Three-photon Rabi model with a Kerr term: can a converged truncation be trusted?

A doublet (σz = ±1, σ₊ = σ₋† = |↑⟩⟨↓|) couples to an untruncated oscillator a. In units of a's quantum,
H = a†a + 0.5σz + 0.0096a†²a² + 0.08(a³ + a†³)(σ₊ + σ₋).
Among the states that H connects to |2,↓⟩ (two quanta), the lowest level seems to settle when a few are kept. Is that plateau the sector's ground energy?

Bounds are rounded outwards (lower ones down, upper ones up). Gaps and percentages come from the printed numbers, and the percentage for the plateau is rounded up.

a³σ₊ annihilates |2,↓⟩, and a†³σ₊ and a†³σ₋ alternately generate |2,↓⟩, |5,↑⟩, |8,↓⟩, |11,↑⟩, |14,↓⟩, …. In this chain d(n) = ⟨n|H|n⟩ and β(n) = ⟨n−1|H|n⟩², counting sites from 0.
|6j+2,↓⟩: d(2j) = (6j+2) − 0.5 + 0.0096(6j+2)(6j+1) = 0.3456j² + 6.1728j + 1.5192, β(2j) = 0.0064(6j+2)(6j+1)(6j).
|6j+5,↑⟩: d(2j+1) = (6j+5) + 0.5 + 0.0096(6j+5)(6j+4) = 0.3456j² + 6.5184j + 5.692, β(2j+1) = 0.0064(6j+5)(6j+4)(6j+3).
Thus d = 1.5192, 5.692, 8.0376, 12.556, 15.2472, 20.1112, 23.148, 28.3576, … and β = 0, 0.384, 2.1504, 6.336, 13.9776, 26.112, 43.776, 68.0064, ….

Cut after sites 1, 2, 3, 4, 6 and 8, the chain gives the upper bounds 1.42912006, 1.42186389, 1.42112296, 1.42104060, 1.42102875 and 1.42102849.

Further along, a flat wave of alternating sign has about this energy:
n | (d(n) + d(n+1))/2 | β(n+1) | β(n+2) | mean d minus both √β
2 | 10.2968 | 6.336 | 13.9776 | 4.04
4 | 17.6792 | 26.112 | 43.776 | 5.95
10 | 43.9736 | 251.328 | 323.9424 | 10.1
20 | 101.6216 | 1677.312 | 1924.4544 | 16.8
40 | 268.7576 | 12201.6 | 13108.8384 | 43.8
100 | 1184.8856 | 179802.624 | 185178.4704 | 331
200 | 4094.1656 | 1410228.864 | 1431346.7904 | 1710
400 | 15096.7256 | 11170153.344 | 11253859.4304 | 8400

For any weight q > 0, a link can lower the energy by at most qψ(n)² + (β/q)ψ(n−1)², by a completed square. So H ≥ diag R, with R(n) = d(n) − q(n) − β(n+1)/q(n+1) and q(0) = 0. The weights q(2j) = 0.008(6j+2)(6j+1) and q(2j+1) = 0.008(6j+5)(6j+4) give, for n ≥ 1,
R(2j) = 0.3456j² + 6.1728j + 1.5192 − 0.008(6j+2)(6j+1) − 0.8(6j+3) = 0.0576j² + 1.2288j − 0.8968,
R(2j+1) = 0.3456j² + 6.5184j + 5.692 − 0.008(6j+5)(6j+4) − 0.8(6j+6) = 0.0576j² + 1.2864j + 0.732.
So the lowest energy is E ≥ R(0) = −0.8808.

Now keep up to 9 sites exact. Beyond site 8, R(n) ≥ R(10) = 6.6872 ≥ x = 1.42101, so there the pivots of H − x, eliminated inwards by p(n) = d(n) − x − β(n+1)/p(n+1), are at least q(n). From q(9) = 6.496, rounding down:
p(8): 30.31899 − 140.3136/6.496 → 8.71899
p(7): 26.93659 − 99.84/8.71899 → 15.48572
p(6): 21.72699 − 68.0064/15.48572 → 17.33543
p(5): 18.69019 − 43.776/17.33543 → 16.16495
p(4): 13.82619 − 26.112/16.16495 → 12.21084
p(3): 11.13499 − 13.9776/12.21084 → 9.9903
p(2): 6.61659 − 6.336/9.9903 → 5.98237
p(1): 4.27099 − 2.1504/5.98237 → 3.91153
p(0): 0.09819 − 0.384/3.91153 → 0.00001
All are positive, so E ≥ 1.42101. Each row below is a separate certificate, whose pivots keep more digits than the worked ones. With S = d(0) − E ≈ 0.0982:
last site kept | lower (pivots) | upper (chain cut there) | gap/S | time
1 | 0.38 (tail) | 1.43 | 11 | 5 ms
2 | 0.40 | 1.43 | 10 | 5 ms
3 | 1.407 | 1.422 | 0.15 | 5 ms
5 | 1.420961 | 1.421031 | 7.1e-4 | 5 ms
6 | 1.421018 | 1.421029 | 1.1e-4 | 5 ms
8 | 1.42102830 | 1.42102849 | 1.9e-6 | 6 ms
(tail): set by the least R further out.

So the plateau is the lowest level, to within 0.0002% of S. The last trial state peaks on site 0, |2,↓⟩, with ⟨a†a⟩ ≈ 2.08 and ⟨σz⟩ ≈ −0.951 (uncertified). The first bound is short by 2344% of S.